A ring of 25 squares around 1/10 of a flux quantum

· · A B C · ·
D E F G H I J
K L ○ ○ ○ M N
O P Q R S T U
· V W X Y · ·

A flux f = 1/10 threads the hole ○, and the lettered unit squares are field-free, with Neumann walls. Bound the lowest eigenvalue λ₁ of the continuum magnetic Laplacian.

Bounds, including those on the difference between two levels, are rounded outwards (lower ones down, upper ones up). Gaps and that difference come from the printed bounds.

For an upper bound, let ψ have constant modulus, and let its phase change only across the strips from the hole to the outside: AF, BG, CH, KL, MN, QW, RX and SY of length 2. They add like resistors, to Σ1/length = 4, so λ₁ ≤ (π/5)²/(25×4) ≤ 0.00395.

From below, split ψ into its means on the squares and a remainder, which costs at least π². That gives 1/λ₁ ≤ 1/a + 1/π², where a is the lowest level of the squares' graph Laplacian, with the phase π/5 on PQ and VW. Less 0.00178, that matrix has these Gaussian pivots:

square | neighbours | diagonal | pivot
A | B F | 1.99822 | 1.998
B | A C G | 2.99822 | 2.498
C | B H | 1.99822 | 1.598
D | E K | 1.99822 | 1.998
E | D F L | 2.99822 | 2.498
F | A E G | 2.99822 | 1.972
G | B F H | 2.99822 | 1.705
H | C G I | 2.99822 | 1.327
I | H J M | 2.99822 | 2.244
J | I N | 1.99822 | 1.553
K | D L O | 2.99822 | 2.354
L | E K P | 2.99822 | 1.721
M | I N T | 2.99822 | 2.415
N | J M U | 2.99822 | 1.661
O | K P | 1.99822 | 1.396
P | L O Q V | 3.99822 | 2.160
Q | P R W | 2.99822 | 2.535
R | Q S X | 2.99822 | 2.604
S | R T Y | 2.99822 | 2.614
T | M S U | 2.99822 | 2.019
U | N T | 1.99822 | 0.516
V | P W | 1.99822 | 1.415
W | Q V X | 2.99822 | 1.457
X | R W Y | 2.99822 | 1.388
Y | S X | 1.99822 | 3.3×10⁻⁵

All 25 are positive, so a > 0.00178 and λ₁ ≥ 0.00177. On Crouzeix–Raviart triangles of diameter h:

h | edges | Liu's bound | linear Ritz | gap/Ritz | time
1 | 166 | 0.00193 | 0.00241 | 20% | 30 ms
1/2 | 632 | 0.00206 | 0.00226 | 8.8% | 60 ms
1/4 | 2464 | 0.002120 | 0.002197 | 3.5% | 0.1 s
1/8 | 9728 | 0.002143 | 0.002174 | 1.4% | 0.5 s

Given Liu's bound on a higher level, Lehmann–Goerisch with quartic elements encloses two.

f | graph bound | given | λ₁ | λ₂ | strips' bound
1/12 | 0.00122 | λ₃ ≥ 0.24 | 0.001499 to 0.001500 | 0.1696 to 0.1697 | π²/3600 ≤ 0.00275
1/10 | 0.00177 | λ₃ ≥ 0.246 | 0.002158 to 0.002159 | 0.1645 to 0.1646 | π²/2500 ≤ 0.00395
1/6 | 0.00493 | λ₃ ≥ 0.271 | 0.005987 to 0.005988 | 0.1433 to 0.1434 | π²/900 ≤ 0.0110
1/4 | 0.0109 | λ₃ ≥ 0.305 | 0.01343 to 0.01344 | 0.1176 to 0.1177 | π²/400 ≤ 0.0247
1/3 | 0.0194 | λ₃ ≥ 0.339 | 0.02378 to 0.02379 | 0.09396 to 0.09397 | π²/225 ≤ 0.0439
5/12 | 0.0301 | λ₃ ≥ 0.37 | 0.03685 to 0.03686 | 0.07278 to 0.07280 | π²/144 ≤ 0.0686
1/2 | 0.0398 | λ₃ ≥ 0.386 | 0.04930 to 0.04931 | 0.05762 to 0.05763 | π²/100 ≤ 0.0987

At f = 1/2 they avoid crossing by 0.00831 to 0.00833, and the lower quartic state has these probabilities, in percent and uncertified:

  ·   · 1.9 1.0 0.4   ·   ·
6.2 4.8 2.5 1.0 0.1 0.3 0.7
6.8 6.3   ○   ○   ○ 1.2 1.3
7.5 7.4 7.3 6.4 4.7 2.6 1.9
  · 7.8 7.5 6.7 5.7   ·   ·